Raising a 2-RDM bound without knowing the answer: 7 electrons in 6 orbitals of SiCl at 1.87 Å

SiCl, with its nuclei 1.87 Å apart along z. We keep 7 electrons in 6 localized ROHF/cc-pVDZ orbitals of the doublet, and freeze the other 24. Filled in the mean field: 1 = s(Si), 2 = σ(Si–Cl), 3 = px(Cl). Half filled: 4 = px(Si). Empty: 5 = py(Si), 6 = σ*(Si–Cl).

H = Σ h_pq E_pq + ½ Σ (pq|rs)(E_pq E_rs − δ_qr E_ps), where E_pq = a_p†a_q + b_p†b_q, and a and b annihilate up and down electrons. Our bounds are for this finite model, defined by these rounded integrals, with h_pq = h_qp, (pq|rs) = (qp|rs) = (rs|pq) and all others zero. All energies are in millihartree.
h11 = −2249, h22 = −3375, h33 = −2620, h44 = −1993, h55 = −2056, h66 = −2069, h12 = −170, h16 = −201, h26 = 127, h34 = 12
(11|11) = 430, (11|22) = 289, (11|33) = 225, (11|44) = 356, (11|55) = 364, (11|66) = 335, (22|22) = 670, (22|33) = 482, (22|44) = 305, (22|55) = 321, (22|66) = 427, (33|33) = 504, (33|44) = 259, (33|55) = 260, (33|66) = 336, (44|44) = 345, (44|55) = 315, (44|66) = 311, (55|55) = 362, (55|66) = 322, (66|66) = 364
(12|12) = 7, (13|13) = 4, (14|14) = 74, (15|15) = 76, (16|16) = 49, (23|23) = 61, (24|24) = 6, (25|25) = 7, (26|26) = 70, (34|34) = 26, (35|35) = 4, (36|36) = 15, (45|45) = 19, (46|46) = 20, (56|56) = 23
(11|16) = −26, (11|26) = 45, (11|34) = 35, (22|12) = 20, (22|16) = 70, (22|26) = −80, (22|34) = −19, (33|12) = 7, (33|16) = 50, (33|26) = −80, (33|34) = −55, (44|12) = 8, (44|16) = 10, (44|26) = 27, (44|34) = 27, (55|12) = 9, (55|16) = 13, (55|26) = 26, (55|34) = 20, (66|12) = 11, (66|16) = 22, (66|26) = −8, (66|34) = 5
(12|16) = 15, (12|26) = 9, (12|34) = 4, (13|14) = 14, (13|23) = 3, (13|24) = 3, (13|36) = 4, (13|46) = 6, (14|23) = 17, (14|24) = 5, (14|36) = 9, (14|46) = 15, (15|25) = 5, (15|56) = 18, (16|26) = −6, (16|34) = −2, (23|24) = 3, (23|36) = −14, (23|46) = 18, (24|36) = 6, (24|46) = 8, (25|56) = 7, (26|34) = 29, (35|45) = 3, (36|46) = 4

We want a good lower bound on the energy E of the lowest doublet, and will compare with a trial state only at the end. The variational 2-RDM (two-electron reduced density matrix) lower bound, or bootstrap, is a semidefinite program. Its unknowns are the one- and two-body moments (expectation values), and it minimizes ⟨H⟩ under conditions that the true state meets. The moments that it finds, the minimizer, need not be those of any state. They can be taken real, and averaged over spin rotations and the changes of orbitals' signs that leave H unchanged. For an open shell, averaging over rotations makes the program smaller but the bound weaker. We start with the sum rules ⟨N⟩ = 7, ⟨E_pq N⟩ = 7⟨E_pq⟩ and ⟨S²⟩ = ¾, and with ⟨O†O⟩ ≥ 0 for every O that removes two electrons (the P condition), adds two (Q) or moves one (G). At each step we try further conditions, going on to larger ones, up to a limit, if none gains much. We shortlist them by their results, and from that list keep the cheapest that gains at least nine tenths as much as the best.

For orbital 1, say, α1 = a1†a1, β1 = b1†b1, α1′ = 1 − α1, n1 = E11, m1 = 2 − n1, q1 = n1 − 1, S1 is its spin, and z1, s1 and d1 project on zero, single and double occupation. Numbers are computed in floating point unless they are called proved. Proved bounds are rounded outwards. Unproved energies and gains can be off by 1 in their last digit, as we round them so that they add up. Working uses the printed numbers, an expectation value given without working uses the unrounded moments, and a 0 may be a small number rounded.

Step 1. P, Q and G give −11324.850. We show a few of the moments, rounded, in units of 10⁻⁴.
moment | meaning | minimizer
n5 | electrons in py(Si) | 1504
q4 | excess electrons in px(Si) | −977
m1 | holes in s(Si) | 514
q4n5 | excess electrons in px(Si) times electrons in py(Si) | −1035
m1n5 | holes in s(Si) times electrons in py(Si) | 940
m1n6 | holes in s(Si) times electrons in σ*(Si–Cl) | 256
S4·S6 | spin correlation of px(Si) and σ*(Si–Cl) | −63
S4·S5 | spin correlation of px(Si) and py(Si) | 62
S1·S4 | spin correlation of s(Si) and px(Si) | 55
E51² | a pair from s(Si) to py(Si) | −2664
E61² | a pair from s(Si) to σ*(Si–Cl) | −997
E62² | a pair from σ(Si–Cl) to σ*(Si–Cl) | −928

Erdahl's T1 condition is ⟨O†O + OO†⟩ ≥ 0 for any sum O of products of three annihilators. The three-body terms cancel. T2 is like T1, but for products of a creator followed by two annihilators. The negative eigenvalues of the whole T1 matrix, over spin orbitals, add up to −925 in those units, with most weight on products of the orbitals 145 (28%), 126 (13%), 346 (12%) and 116 (8%). Those of T2 add up to −3078, led by 1†14 (10%), 6†46 (6%), 1†16 (6%) and 6†16 (6%).

To find the numbered tests, we scan thousands of simple inequalities at the minimizer, and pick a few that it breaks, favouring short ones with a large estimated gain.

(1) An odd number of electrons in px(Si) leaves a net spin. With Y = q4 and T = 2 S1 − S4, Y + 2Tz is odd, so its square is at least 1, and averaging over rotations gives 3Y² + 4T² ≥ 3.
⟨Y²⟩ = ⟨1 − s4⟩ = 10000 − 8957 = 1043
⟨T²⟩ = ⟨3 s1 + ¾ s4 − 4 S1·S4⟩ = 3(9) + ¾(8957) − 4(55) ≈ 6525
⟨3Y² + 4T² − 3⟩ = 3(1043) + 4(6525) − 30000 = −771, which is impossible.

(2) This tests the amplitude for moving a pair from s(Si) to py(Si) with the T1 operators u = a1b1a6, v = a4b4a6 and w = a5b5a6, writing (u,v) for ⟨u†v + vu†⟩.
(u,u) = ⟨α1β1α6 + α1′β1′α6′⟩ = ⟨½ n6 + z1 − ½ m1n6⟩ = ½(135) + 253 − ½(256) = 192.5
(v,v) = ⟨α4β4α6 + α4′β4′α6′⟩ = ⟨½ − ½ q4 − ½ s4 + ½ q4n6⟩ = 5000 − ½(−977) − ½(8957) + ½(3) = 1011.5
(w,w) = ⟨α5β5α6 + α5′β5′α6′⟩ = ⟨1 − n5 − ½ n6 + d5 + ½ n5n6⟩ = 10000 − 1504 − ½(135) + 215 + ½(235) = 8761
(u,v) = ⟨a4†b4†b1a1⟩ = ⟨½ E41²⟩ = ½(−314) = −157
(u,w) = ⟨a5†b5†b1a1⟩ = ⟨½ E51²⟩ = ½(−2664) = −1332
(v,w) = ⟨a5†b5†b4a4⟩ = ⟨½ E54²⟩ = ½(−13) = −6.5
For O = 7u + v + w, (O,O) = 49(192.5) + 1011.5 + 8761 + 14(−157) + 14(−1332) + 2(−6.5) = −1654, which is impossible.

T2′ extends T2 by letting each of its two squares add its own single annihilators, on any of the same orbitals, to O. Braces limit O to some orbitals. Three sets in braces give the orbitals for each of O's three factors. Doublet or quartet limits O to that spin. We can ask that a few orbitals have a positive reduced density matrix, with only the electron numbers and spins that the other orbitals can complete. Its higher moments are new unknowns, shared with any other condition on those orbitals.
A condition's cost is its number of Lagrange multipliers: one for an equation or inequality, and r(r + 1)/2 for each spin block with r rows, which makes 2034 for P, Q and G. Its least eigenvalue is that of its matrix at the current minimizer, in the moments' units, with a row for each distinct product of operators. Its gain is the rise in the bound when we add it and solve again. A density matrix has a row for each allowed state. Higher moments are chosen to make the least eigenvalue as large as possible, even where kept conditions share them.
To search for good orbitals for a type of condition, we estimate the gains of many choices, solve with up to three of the most promising, and list the best. Other candidates may just take the orbitals of a numbered test. In all we solve with 15 conditions, and list 8.
condition | cost | least eigenvalue | gain
(2) with any coefficients | 6 | −33 | 0.428
density matrix of {1,4} | 15 | −26 | 0.130
T1 on {1,2,6} | 37 | −16 | 0.214
quartet T2 on {1,4,6} | 45 | −38 | 0.212
T1 on {6}{1,4,5}{1,4,5} | 51 | −33 | 0.433
T2′ on {1,6}†{1}{4} | 58 | −110 | 0.684
T2 on {1,6}†{1,6}{3,4} | 172 | −141 | 1.186
quartet T2 on {1,6}†{1,3,4,6}{2,3,4,6} | 210 | −45 | 0.525
We keep T2 on {1,6}†{1,6}{3,4}, and the bound rises to −11323.664.

Step 2. From here on we mostly pick moments that have changed a lot, or that a test below depends on.
moment | meaning | last minimizer | minimizer
q4 | excess electrons in px(Si) | −977 | −2694
s4 | px(Si) singly occupied | 8957 | 7153
S1·S5 | spin correlation of s(Si) and py(Si) | 21 | 34
S3·S5 | spin correlation of px(Cl) and py(Si) | −45 | −57
E41² | a pair from s(Si) to px(Si) | −314 | −863

The negative eigenvalues of T1 add up to −833, led by 145 (25%), 126 (16%), 136 (14%) and 116 (8%). Those of T2 add up to −2440, led by 1†15 (7%), 6†16 (6%), 1†16 (5%) and 5†26 (5%).

(3) The spin of py(Si) can couple to s(Si) only while that holds one electron, and S1·S5 is −¾ in a singlet and ¼ in a triplet. So S1·S5 ≤ ¼ s1.
⟨¼ s1 − S1·S5⟩ = ¼(25) − 34 = −27.75, which is impossible.

(4) While px(Cl) holds one electron, the other orbitals have spin 0 or 1, to make ½ in all. Then S3·S = ½(S² + S3² − (S − S3)²) is ¾ or −¼. So S3·S ≥ −¼ s3.
⟨S3·S⟩ = ⟨¾ s3 + S1·S3 + S2·S3 + S3·S4 + S3·S5 + S3·S6⟩ = ¾(61) + (−6) + (−5) + (−35) + (−57) + (−3) ≈ −60
⟨¼ s3 + S3·S⟩ = ¼(61) + (−60) ≈ −45, which is impossible.

We solve with 17 conditions, and list 10.
condition | cost | least eigenvalue | gain
(4) alone | 1 | – | 0.097
(3) alone | 1 | – | 0.114
(3) for every choice of orbitals | 30 | – | 0.114
T2′ on {1,6}†{1}{4} | 58 | 1.9 | 0.000
T1 on {6}{1,2,4}{2,3,4} | 126 | −20 | 0.245
quartet T2 on {1,5,6}†{1,5,6}{2,5,6} | 171 | −25 | 0.383
T1 on {1,4,5,6} | 220 | −101 | 0.710
density matrices of all pairs | 225 | −14 | 0.215
quartet T2 on {1,2,5,6} | 300 | −26 | 0.403
T2 on {1,5,6}†{1,2}{5,6} | 378 | −73 | 0.447
The last addition has cut the gain of T2′ on {1,6}†{1}{4} from 0.684 to 0.000. We keep T1 on {1,4,5,6}, and the bound rises to −11322.954.

Step 3.
moment | meaning | last minimizer | minimizer
m1 | holes in s(Si) | 493 | 462
n5 | electrons in py(Si) | 3218 | 2308
q4 | excess electrons in px(Si) | −2694 | −1832
s4 | px(Si) singly occupied | 7153 | 8083
E51² | a pair from s(Si) to py(Si) | −1982 | −2218

The negative eigenvalues of T1 add up to −248, led by 126 (19%), 256 (15%), 116 (9%) and 145 (7%). Those of T2 add up to −1141, led by 6†16 (7%), 1†16 (7%), 1†15 (7%) and 1†26 (5%).

(5) This tests the amplitude for moving an electron from s(Si) to σ*(Si–Cl) with the T2′ operators u = b1†a1b5, v = a6†a1a5, w = b6†a1b5 and x = α1′a5.
(u,u) = ⟨α1β1′β5 + α1′β1β5′⟩ = ⟨½ m1 − z1 − ⅔ S1·S5⟩ = 2
(v,v) = ⟨α1α5α6′ + α1′α5′α6⟩ = ⟨½ n5 − ¼ m1n5 + ¼ m1n6 − ¼ n5n6 + ⅓ S1·S5 − ⅓ S1·S6 − ⅓ S5·S6⟩ = 978
(w,w) = ⟨α1β5β6′ + α1′β5′β6⟩ = ⟨½ n5 − ¼ m1n5 + ¼ m1n6 − ¼ n5n6 − ⅓ S1·S5 + ⅓ S1·S6 − ⅓ S5·S6⟩ = 972
(x,x) = ⟨α1′α5 + α1′α5′⟩ = ⟨½ m1⟩ = 231
(u,v) = ⟨a6†b5†b1a5⟩ = ⟨⅙ E61n5 + ⅓ E51E65⟩ = −106
(u,w) = ⟨b6†b1α1′ − b6†b1β5⟩ = ⟨½ E61m1 − ⅙ E61n5 + ⅙ E51E65⟩ = −66
(u,x) = ⟨−a1†b5†b1a5⟩ = ⟨⅔ S1·S5⟩ = 9
(v,w) = ⟨a5†b6†b5a6⟩ = ⟨−⅔ S5·S6⟩ = −5
(v,x) = ⟨a6†a1α5⟩ = ⟨⅙ E61n5 − ⅙ E51E65⟩ = 66
(w,x) = ⟨−a5†b6†b5a1⟩ = ⟨−⅙ E61n5 − ⅓ E51E65⟩ = 106
For O = 16u + 2v + w − x, (O,O) = 256(2) + 4(978) + 972 + 231 + 64(−106) + 32(−66) − 32(9) + 4(−5) − 4(66) − 2(106) = −4053, which is impossible.

We solve with 15 conditions, and list 8.
condition | cost | least eigenvalue | gain
(5) with any coefficients | 10 | −16 | 0.128
T2 on {1,6}†{5}{1,2,6} | 99 | −35 | 0.237
quartet T2 on {1,2,6}†{1,3,6}{2,3,6} | 171 | −10 | 0.164
T1 on {1,2,5,6} | 220 | −25 | 0.256
quartet T2 on {1,2,5,6} | 300 | −12 | 0.221
T2 on {1,5,6}†{1,2}{5,6} | 378 | −35 | 0.202
T2′ on {1,6}†{1,6}{2,5,6} | 520 | −32 | 0.402
T2′ on {1,5,6} | 606 | −40 | 0.292
We keep T2′ on {1,6}†{1,6}{2,5,6}, and the bound rises to −11322.552.

Step 4.
moment | meaning | last minimizer | minimizer
q4 | excess electrons in px(Si) | −1832 | −1074
s4 | px(Si) singly occupied | 8083 | 8888
m3q4 | holes in px(Cl) times excess electrons in px(Si) | 26 | 34
E51² | a pair from s(Si) to py(Si) | −2218 | −2432
E51E52 | electrons from s(Si) to py(Si) and from σ(Si–Cl) to py(Si) | 128 | 208

The negative eigenvalues of T1 add up to −188, led by 126 (14%), 116 (10%), 256 (10%) and 344 (10%). Those of T2 add up to −829, led by 1†26 (6%), 6†16 (6%), 4†26 (6%) and 1†36 (6%).

(6) This tests the amplitude for moving a pair from s(Si) to py(Si) with the T1 operators u = b1a2a6, v = a1b1a6, w = a4b4a6 and x = a5b5a6.
(u,u) = ⟨β1α2α6 + β1′α2′α6′⟩ = ⟨½ n6 + ¼ m1m2 − ¼ m1n6 − ¼ m2n6 − ⅓ S1·S2 − ⅓ S1·S6 + ⅓ S2·S6⟩ = 2
(v,v) = ⟨α1β1α6 + α1′β1′α6′⟩ = ⟨½ n6 + z1 − ½ m1n6⟩ = 192
(w,w) = ⟨α4β4α6 + α4′β4′α6′⟩ = ⟨½ − ½ q4 − ½ s4 + ½ q4n6⟩ = 1099
(x,x) = ⟨α5β5α6 + α5′β5′α6′⟩ = ⟨1 − n5 − ½ n6 + d5 + ½ n5n6⟩ = 8652
(u,v) = ⟨a2†a1β1′ − a2†a1α6⟩ = ⟨½ E21m1 − ⅙ E21n6 + ⅙ E61E26⟩ = 14
(u,w) = ⟨−a4†b4†b1a2⟩ = ⟨−½ E41E42⟩ = −60
(u,x) = ⟨−a5†b5†b1a2⟩ = ⟨−½ E51E52⟩ = −104
(v,w) = ⟨a4†b4†b1a1⟩ = ⟨½ E41²⟩ = −151
(v,x) = ⟨a5†b5†b1a1⟩ = ⟨½ E51²⟩ = −1216
(w,x) = ⟨a5†b5†b4a4⟩ = ⟨½ E54²⟩ = 4
For O = 8u + 6v + w + x, (O,O) = 64(2) + 36(192) + 1099 + 8652 + 96(14) + 16(−60) + 16(−104) + 12(−151) + 12(−1216) + 2(4) = −885, which is impossible.

(7) An odd number of electrons in s(Si) and px(Cl) leaves a net spin. With Y = m1 + m3 − 2 q4 − 1 and T = S1 + S3, Y + 2Tz is odd, so 3Y² + 4T² ≥ 3.
⟨Y²⟩ = ⟨5 − m1 − m3 + 4 q4 + 2 z1 + 2 z3 − 4 s4 + 2 m1m3 − 4 m1q4 − 4 m3q4⟩ = 50000 − 451 − 53 + 4(−1074) + 2(213) + 2(9) − 4(8888) + 2(48) − 4(35) − 4(34) = 9912
⟨T²⟩ = ⟨¾ s1 + ¾ s3 + 2 S1·S3⟩ = ¾(25) + ¾(34) + 2(−3) ≈ 38
⟨3Y² + 4T² − 3⟩ = 3(9912) + 4(38) − 30000 = −112, which is impossible.

We solve with 17 conditions, and list 8.
condition | cost | least eigenvalue | gain
(6) alone | 1 | – | 0.062
density matrix of {1,3,4} | 104 | −1.4 | 0.030
T1 on {6}{1,4,5}{1,2,4,5} | 141 | −13 | 0.132
T1 on {1,2,5,6} | 220 | −14 | 0.137
quartet T2 on {1,2,5,6} | 300 | −6.5 | 0.058
T2′ on {3,4}†{1,6}{2,6} | 321 | −7.0 | 0.032
T1 on {2,4,6}{1,2,5,6}{1,4,5,6} | 796 | −18 | 0.481
T2 on {1,2,6}†{3,4}{1,2,6} | 837 | −13 | 0.289
We keep T1 on {2,4,6}{1,2,5,6}{1,4,5,6}, and the bound rises to −11322.071.

Step 5.
moment | meaning | last minimizer | minimizer
m2 | holes in σ(Si–Cl) | 69 | 60
q4 | excess electrons in px(Si) | −1074 | −676
s4 | px(Si) singly occupied | 8888 | 9292
S3·S5 | spin correlation of px(Cl) and py(Si) | −14 | 0
E51² | a pair from s(Si) to py(Si) | −2432 | −2547

The negative eigenvalues of T1 add up to −75, led by 344 (20%), 366 (18%), 346 (15%) and 155 (11%). Those of T2 add up to −615, led by 1†36 (11%), 1†26 (6%), 2†34 (5%) and 3†13 (5%).

(8) While py(Si) holds one electron, the other orbitals have spin 0 or 1, to make ½ in all. Then S5·S = ½(S² + S5² − (S − S5)²) is ¾ or −¼. So S5·S ≤ ¾ s5.
⟨S5·S⟩ = ⟨¾ s5 + S1·S5 + S2·S5 + S3·S5 + S4·S5 + S5·S6⟩ = ¾(718) + 5 + (−9) + 0 + 12 + 2 = 548.5
⟨¾ s5 − S5·S⟩ = ¾(718) − 548.5 = −10, which is impossible.

(9) This tests the amplitude for moving an electron from s(Si) to σ(Si–Cl) with the T2 operators u = b2†a3a4, v = b3†a2a4, w = b1†a3a4 and x = b3†a1a4.
(u,u) = ⟨β2′α3α4 + β2α3′α4′⟩ = ⟨¼ m2 + ¼ m3 − ¼ m2m3 + ¼ m2q4 − ¼ m3q4 + ⅓ S2·S3 + ⅓ S2·S4 + ⅓ S3·S4⟩ = 2
(v,v) = ⟨α2β3′α4 + α2′β3α4′⟩ = ⟨¼ m2 + ¼ m3 − ¼ m2m3 − ¼ m2q4 + ¼ m3q4 + ⅓ S2·S3 + ⅓ S2·S4 + ⅓ S3·S4⟩ = 31
(w,w) = ⟨β1′α3α4 + β1α3′α4′⟩ = ⟨¼ m1 + ¼ m3 − ¼ m1m3 + ¼ m1q4 − ¼ m3q4 + ⅓ S1·S3 + ⅓ S1·S4 + ⅓ S3·S4⟩ = 100
(x,x) = ⟨α1β3′α4 + α1′β3α4′⟩ = ⟨¼ m1 + ¼ m3 − ¼ m1m3 − ¼ m1q4 + ¼ m3q4 + ⅓ S1·S3 + ⅓ S1·S4 + ⅓ S3·S4⟩ = 101
(u,v) = ⟨−a3†b3†b2a2⟩ = ⟨−½ E32²⟩ = −9
(u,w) = ⟨b2†b1α3′ − b2†b1α4⟩ = ⟨−⅓ E21 + ⅓ E21m3 − ⅓ E21q4 − ⅙ E23E31 − ⅙ E41E24⟩ = −19
(u,x) = ⟨−a3†b3†b2a1⟩ = ⟨−½ E31E32⟩ = 5
(v,w) = ⟨−a3†b3†b1a2⟩ = ⟨−½ E31E32⟩ = 5
(v,x) = ⟨−a2†a1 + a2†a1β3′ + a2†a1α4⟩ = ⟨−⅓ E21 + ⅓ E21m3 + ⅙ E21q4 − ⅙ E23E31 − ⅙ E41E24⟩ = −23
(w,x) = ⟨−a3†b3†b1a1⟩ = ⟨−½ E31²⟩ = −22
For O = 19u + 5v + 3w + x, (O,O) = 361(2) + 25(31) + 9(100) + 101 + 190(−9) + 114(−19) + 38(5) + 30(5) + 10(−23) + 6(−22) = −1400, which is impossible.

A triangle inequality says that the probabilities of an occupation pattern on three spin orbitals and of its opposite have a nonnegative sum.
We solve with 15 conditions, and list 10.
condition | cost | least eigenvalue | gain
(9) alone | 1 | – | 0.015
(8) for every choice of orbitals | 6 | – | 0.010
T2 on {1,2,3}†{4}{1,2,3} | 216 | −3.4 | 0.015
density matrices of all pairs | 225 | −0.33 | 0.000
quartet T2 on {1,2,4,6} | 300 | −6.2 | 0.064
T2′ on {1,2,6}†{4}{1,2,6} | 396 | −5.6 | 0.047
all triangle inequalities | 440 | 1.7 | 0.000
T2 on {1,2,6}†{3,4}{1,2,6} | 837 | −11 | 0.241
quartet T2 on {1,2,3,4,6} | 1275 | −10 | 0.374
T1 on {1,5,6}{1,4,5,6}{2,3,4,5,6} | 1411 | −7.4 | 0.058
We keep quartet T2 on {1,2,3,4,6}, and the bound rises to −11321.697.

Step 6.
moment | meaning | last minimizer | minimizer
n5 | electrons in py(Si) | 1113 | 1413
q4 | excess electrons in px(Si) | −676 | −991
s4 | px(Si) singly occupied | 9292 | 8975
E61 | an electron from s(Si) to σ*(Si–Cl) | 21 | 18
E41² | a pair from s(Si) to px(Si) | −186 | −271

The negative eigenvalues of T1 add up to −59, led by 366 (18%), 344 (15%), 155 (10%) and 266 (9%). Those of T2 add up to −307, led by 1†36 (11%), 1†26 (9%), 1†16 (9%) and 3†35 (5%).

We solve with 13 conditions, and list 9.
condition | cost | least eigenvalue | gain
all triangle inequalities | 440 | 1.8 | 0.000
quartet T2 on {1,2,4,5,6} | 1275 | −3.9 | 0.055
density matrices of {1,2,5,6} and {1,4,5,6} | 1692 | −0.53 | 0.762
T1 on {1,4,5}{1,2,4,5,6}{1,3,4,5,6} | 1786 | −5.0 | 0.031
quartet T2 on {1,4,5,6}†{1,3,4,5,6}{2,3,4,5,6} | 1830 | −4.8 | 0.080
T2 on {1,2,6}†{1,2,6}{3,4,5} | 1863 | −6.5 | 0.104
all of T1 | 2695 | −7.6 | 0.128
quartet T2 | 4095 | −5.6 | 0.230
T2′ on {1,2,3,4,6}†{4,6}{1,2,3,4} | 4285 | −7.2 | 0.129
We keep the density matrices of {1,2,5,6} and {1,4,5,6}, and the bound rises to −11320.935.

Step 7.
moment | meaning | last minimizer | minimizer
n5 | electrons in py(Si) | 1413 | 609
q4 | excess electrons in px(Si) | −991 | −203
s4 | px(Si) singly occupied | 8975 | 9776
E51² | a pair from s(Si) to py(Si) | −2458 | −2641
E53E54 | electrons from px(Cl) to py(Si) and from px(Si) to py(Si) | 40 | −87

The negative eigenvalues of T1 add up to −14, led by 356 (55%), 355 (10%), 145 (9%) and 144 (7%). Those of T2 add up to −115, led by 2†24 (11%), 3†35 (11%), 3†34 (8%) and 3†24 (8%).

We solve with 11 conditions, and list 7.
condition | cost | least eigenvalue | gain
density matrices of all pairs | 225 | −0.58 | 0.001
density matrix of {2,3,4,6} | 846 | −0.21 | 0.201
quartet T2 on {2,3,4,5,6} | 1275 | −2.9 | 0.010
all of T1 | 2695 | −1.7 | 0.007
T2 on {1,2,3,6}†{3,4,6}{1,2,3,4} | 3906 | −7.9 | 0.084
quartet T2 | 4095 | −3.4 | 0.041
T2′ on {1,2,3,4,6} | 10455 | −10 | 0.299
We keep T2′ on {1,2,3,4,6}, and the bound rises to −11320.636.

We stop here, as the conditions' gains have become small next to their total so far.

How much is still missing? The bound has risen by 4.214, while the sum of T2's negative eigenvalues, in units of 10⁻⁴, has gone from −3078 to −10. But that sum can't see what T2 itself misses, so a small one doesn't mean a small gap. To know, we need an upper bound.
A configuration lists the number of electrons in each orbital. The upper bound comes from a trial state, here the lowest doublet eigenvector, at −11320.456. Its main configurations, with their weights rounded down, are 222100 97.4%, 022120 1.8%, 022102 0.18%, 202102 0.13%, 122101 0.09%, 211201 0.08%. So the gap was 4.394 and is now 0.180, with 96% of it closed.

These seven additions cost 15130. Leaving out each addition in turn would lose 0.000, 0.000, 0.000, 0.000, 0.000, 0.422 and 0.299. So quartet T2 on {1,2,3,4,6}, for one, could now be dropped. For comparison, P, Q and G would leave 1.858 with all of T1 at a cost of 2695, or 0.091 with all of T2′ at a cost of 30201.

For the member of the multiplet with Sz = S, which S₊ annihilates, instead of the average over rotations, P, Q and G alone would cost 5772 and leave an energy gap of 1.330.

For the conditions that we kept, the Lagrange multipliers write H as a constant plus terms with nonnegative expectation values (a sum-of-squares certificate, too long to print). Rounding them and the trial state, checking in exact arithmetic and rounding the result outwards proves −11320.637 ≤ E ≤ −11320.455.
Evaluating the certificate in the trial state shows where the remaining gap is, rounded so as to add up: 0.008 in P, 0.012 in Q, 0.026 in G, 0.003 in quartet T2 on {1,2,3,4,6}, 0.053 in the density matrices of {1,2,5,6} and {1,4,5,6} and 0.078 in T2′ on {1,2,3,4,6}. The other conditions have under 0.001 each.